Two-sided bounds on the π ionization energies of 2-cyanopyrrole

2-Cyanopyrrole, C₅H₄N₂, is the planar ring NH–C(CN)–CH–CH–CH, numbered 1 to 5 in that order, with C6–N7 on C2. The ring atoms lie on a circle in the yz plane, with z pointing from its centre to N1 and numbers increasing from +z towards +y, and outside bonds are radial. It has N1–C2 = 1.38, C2–C3 = 1.40, C3–C4 = 1.42, C4–C5 = 1.39, C5–N1 = 1.36, C2–C6 = 1.42, C6–N7 = 1.16, N–H = 1.01 and C–H = 1.09 Å. Ĥ is the Coulomb Hamiltonian of 8 π electrons (40 more are frozen) in 7 orbitals: π₁² π₂² π₃² π₄² of Hartree–Fock (RHF) in cc-pVDZ, and the 3 virtual π combinations closest to the STO-3G space. Its rounded integrals define a finite-basis problem, not the continuum one. Energies are in eV, with totals counted from E(RHF) = −300.568 Eh. The Fock levels are π₁ −16.57 (43% on N1), π₂ −13.30, π₃ −10.23 (34% each on C3 and C4), π₄ −8.69 (34% on C2), π₅ 5.31 (21% on C3), π₆ 8.68 (42% on C4) and π₇ 11.46 (36% on C6). Percentages are uncertified weights of orbitals on atoms and, below, of vectors in excitations i → a of the RHF determinant (only the largest are listed).

ψ is the lowest of 490 ¹A′ states (in Cs). Bound the vertical ionization energies I₁ ≤ I₂ ≤ …, counted within each symmetry, to ²A″ states of C₅H₄N₂⁺ in the same orbitals, with trial spaces of up to n + 1 holes and n particles (1h, 2h1p, …) and sharp floors under higher levels. Bounds are rounded outwards. Widths are taken from the printed bounds; other table entries, intermediate steps and diagnostics use unrounded values.

As exceptions, the intervals for I + ε and comparisons between bounds come from the printed numbers. In the tables, the Ritz value θ₁ is an upper bound, and so is rounded up.

A converged Temple bound fixes ψ's energy at −1.9634. Counted from there, Ritz values θ_j are upper bounds on I_j. Let W be the Gram matrix of their residuals, with W₁₁ = σ₁². Let β_m be level m + 1, rounded down after an untimed diagonalization and proved by a Cholesky factorization, so that I_(m+1) ≥ β_m. If θ_m < β_m, the eigenvalues of the m×m matrix θ_j δ_jk − W_jk/√((β_m − θ_j)(β_m − θ_k)) are lower bounds on I₁ to I_m (Lehmann; Temple for m = 1).

²A″ has 784 states, beginning with 88% π₄ hole, 85% π₃ hole, 66% π₂ hole and 50% π₁ hole, and β₁ = 9.62, β₂ = 12.39 and β₃ = 14.12. The bare π₄ hole has θ = 8.690 + 1.963, and 26% of its variance is from 2h1p terms; its largest part is 8.7% π₂² π₄ → π₇². At 3h2p, θ₁ = 8.644, θ₂ = 9.795, W₁₁ = 4.796, W₂₂ = 6.216 and |W₁₂| = 0.07765. Temple gives I₁ ≥ 8.644 − 4.796/(9.62 − 8.644) ≈ 3.73. For m = 2 the diagonal is 8.644 − 4.796/3.746 = 7.36 and 9.795 − 6.216/2.595 = 7.40, and the coupling 0.07765/√(3.746×2.595) = 0.0249, so I₁ ≥ 7.35 and I₂ ≥ 7.41.
space | size | ms | θ₁ | σ₁ | I₁ ≥ (m = 1) | I₁ ≥ (m = 2) | I₁ ≥ (m = 3) | I₂ without β₁ | I₃ without β₂
1h | 4 | 4 | 10.66 | 6.62 | – | −242 | – | [−14.62, 12.20] | ≤ 15.26
2h1p | 52 | 5 | 9.91 | 5.81 | – | −22.91 | −59.74 | [−2.16, 11.27] | [1.97, 13.73]
3h2p | 244 | 10 | 8.65 | 2.19 | 3.73 | 7.35 | 7.65 | [7.77, 9.80] | [8.51, 12.64]
4h3p | 540 | 39 | 8.56 | 1.41 | 6.67 | 8.03 | 8.19 | [9.05, 9.69] | [11.39, 12.44]
5h4p | 732 | 74 | 8.518 | 0.340 | 8.413 | 8.488 | 8.497 | [9.596, 9.631] | [12.318, 12.395]
6h5p | 780 | 86 | 8.5163 | 0.128 | 8.5014 | 8.5120 | 8.5133 | [9.6215, 9.6288] | [12.3848, 12.3926]
At 4h3p, m = 3 is 5.1 times as tight as Temple.

The best bounds, including those from β, compare with Koopmans' theorem (ε is the Fock level, as rounded) as follows, for the distinct tabulated levels enclosed to within 2 eV:
state | largest part | I | width/I | Koopmans' −ε | I + ε
1 ²A″ | 88% π₄ hole | [8.5133, 8.5163] | 0.035% | 8.69 | [−0.1767, −0.1737]
2 ²A″ | 85% π₃ hole | [9.6215, 9.6288] | 0.076% | 10.23 | [−0.6085, −0.6012]
3 ²A″ | 66% π₂ hole | [12.39, 12.3926] | 0.021% | 13.30 | [−0.9100, −0.9074]